Bound states of a waveguide dead end with one lead

· · · · · A ·
· · B · C D E
F G H I J K ·
L · M N O P ·
Q R S T U · ·
· V · · ↓ · ·

The lettered columns are 1, 1, 1, 3, 2, 2 and 3 wide, and the rows, from the top, 3, 1, 2, 3, 2 and 2 high. The arrow continues its row or column to infinity. With hard walls, bound the eigenvalues λₙ of −∇² below the continuum.

Bounds are rounded outwards (lower ones down, upper ones up). Gaps and binding energies come from the printed numbers.

The lead is 2 wide, so the continuum's edge is π²/4 = 2.467401. Cutting off the lead and separating these pieces, with Neumann conditions on all sides that aren't entirely wall, can only lower any level that lies below the edge:

piece | size | hard on | levels/π²
A | 2×3 | left, right, top | too high: (1/2)² + (1/6)² = 5/18
BH | 1×3 | top | 0 + (1/6)² = 1/36; too high: 0 + (1/2)² = 1/4
C | 2×1 | left, top | too high: (1/4)² + (1/2)² = 5/16
D | 2×1 | no side | 0 + 0 = 0; too high: (1/2)² + 0 = 1/4
E | 3×1 | right, bottom, top | too high: (1/6)² + 1 = 37/36
FL | 1×5 | left, top | too high: (1/2)² + (1/10)² = 13/50
G | 1×2 | bottom, top | too high: 0 + (1/2)² = 1/4
IJKNOP | 7×5 | right | (1/14)² + 0 = 1/196; (1/14)² + (1/5)² = 221/4900; (3/14)² + 0 = 9/196; (3/14)² + (1/5)² = 421/4900; (5/14)² + 0 = 25/196; (1/14)² + (2/5)² = 809/4900; (5/14)² + (1/5)² = 821/4900; (3/14)² + (2/5)² = 1009/4900; too high: (1/2)² + 0 = 1/4
M | 1×3 | left | too high: (1/2)² + 0 = 1/4
QRSTU | 8×2 | left, right | (1/8)² + 0 = 1/64; (1/4)² + 0 = 1/16; (3/8)² + 0 = 9/64; too high: (1/2)² + 0 = 1/4
V | 1×2 | left, right, bottom | too high: 1 + (1/4)² = 17/16

With 13 values below 1/4, at most 13 levels lie there. Hard walls around HIJMNOSTU (6×7, with 85/1764, 193/1764, 58/441, 85/441 and 373/1764) prove at least five.

Cut each lead off. A hard wall at the cut raises the levels. A Robin wall with the coefficient κ = √(t − ε), where t is that lead's threshold, can only lower any level that lies below the energy ε. With ε at the edge, finite elements (Lehmann–Goerisch from below, Ritz from above) bracket the count:

lead kept, in widths | Robin levels ≥ | hard levels ≤ | count | time
0 | 0.3681, 0.7741, 0.9971, 1.318, 1.616, 1.705, 1.989, 2.391, 2.504 | 0.3739, 0.7793, 1.036, 1.322, 1.664, 1.805, 2.028, 2.446, 2.580 | 8 | 1.0 s
1/2 | 0.3713, 0.7771, 1.017, 1.320, 1.649, 1.740, 2.001, 2.405, 2.503 | 0.3716, 0.7775, 1.021, 1.321, 1.656, 1.759, 2.010, 2.434, 2.578 | 8 | 1.2 s
3/2 | 0.3714, 0.7772, 1.019, 1.320, 1.652, 1.748, 2.004, 2.412, 2.497 | 0.3715, 0.7773, 1.020, 1.321, 1.653, 1.750, 2.006, 2.424, 2.538 | 8 | 1.4 s

Putting ε at each level gives the lower bounds below, and trial tails that decay at the rate κ give the upper ones. Binding is the edge minus the upper bound.

n | κ | lower | upper | binding/edge | gap/binding
1 | 1.447 | 0.371439 | 0.371441 | 84.9% | 9.5×10⁻⁵%
2 | 1.299 | 0.777257 | 0.777262 | 68.5% | 0.00030%
3 | 1.203 | 1.01917 | 1.01918 | 58.7% | 0.00069%
4 | 1.07 | 1.32034 | 1.32036 | 46.5% | 0.0017%
5 | 0.9025 | 1.65268 | 1.65271 | 33.0% | 0.0037%
6 | 0.8473 | 1.74911 | 1.74916 | 29.1% | 0.0070%
7 | 0.6798 | 2.00508 | 2.00512 | 18.7% | 0.0087%
8 | 0.2241 | 2.41709 | 2.41713 | 2.04% | 0.080%

So exactly eight levels lie below the edge. The maps give the trial probabilities in percent (uncertified), with the sign of ψ, or ± where both signs matter.

n = 1, with under 1% in the lead:
 ·  ·  ·  ·  · <1  ·
 ·  · <1  · <1 <1 <1
<1 <1 <1  9  9  3  ·
<1  ·  1 39 26  4  ·
<1 <1 <1  6  3  ·  ·
 · <1  ·  ·  ·  ·  ·

n = 2, with under 1% in the lead:
  ·   ·   ·   ·   ·  <1   ·
  ·   ·  <1   ·  −1  −2  <1
 <1  <1  <1  ±2 −19 −13   ·
 <1   ·  +2 +25 −13 −10   ·
 <1  <1  +1 +11  +1   ·   ·
  ·  <1   ·   ·   ·   ·   ·

n = 3, with under 1% in the lead:
  ·   ·   ·   ·   ·  <1   ·
  ·   ·  <1   ·  <1  <1  <1
 <1  <1  +3 +26  +3  <1   ·
 <1   ·  +2 ±26 −15  −4   ·
 <1  <1  <1 −11 −10   ·   ·
  ·  <1   ·   ·   ·   ·   ·

n = 4, with under 1% in the lead:
  ·   ·   ·   ·   ·  +1   ·
  ·   ·  <1   ·  +2  +5  <1
 <1  <1  <1  −3 +11 +17   ·
 <1   ·  +3 ±18 −15  ±2   ·
 <1  +1  +5 +16  −1   ·   ·
  ·  <1   ·   ·   ·   ·   ·

n = 5, with 1% in the lead:
  ·   ·   ·   ·   ·  <1   ·
  ·   ·  <1   ·  −2  −2  <1
 <1  <1  +2  ±7 −12  ±3   ·
 <1   ·  +4 ±13 ±13 +30   ·
 <1  <1  +1  ±5  −5   ·   ·
  ·  <1   ·   ·   ·   ·   ·

n = 6, with 2% in the lead:
  ·   ·   ·   ·   ·  +1   ·
  ·   ·  <1   ·  <1  +3  <1
 <1  +2 +10 ±16  ±4  +7   ·
 <1   ·  ±3 ±14 ±10  +1   ·
 <1  <1  −2  ±8 +17   ·   ·
  ·  <1   ·   ·   ·   ·   ·

n = 7, with 1% in the lead:
  ·   ·   ·   ·   ·  +2   ·
  ·   ·  <1   ·  +1  +6  <1
 <1  −1  −2 −14  ±6  +7   ·
 <1   ·  ±1 +25  ±3  −1   ·
 <1  −2  −7 −17  −4   ·   ·
  ·  <1   ·   ·   ·   ·   ·

n = 8, with 10% in the lead:
  ·   ·   ·   ·   ·  +8   ·
  ·   ·  <1   ·  +1 +10  <1
 <1  +2  +4  +3  ±3  ±5   ·
 <1   ·  ±1  ±8 ±13  −5   ·
 +1  +5  +8  ±6  −7   ·   ·
  ·  <1   ·   ·   ·   ·   ·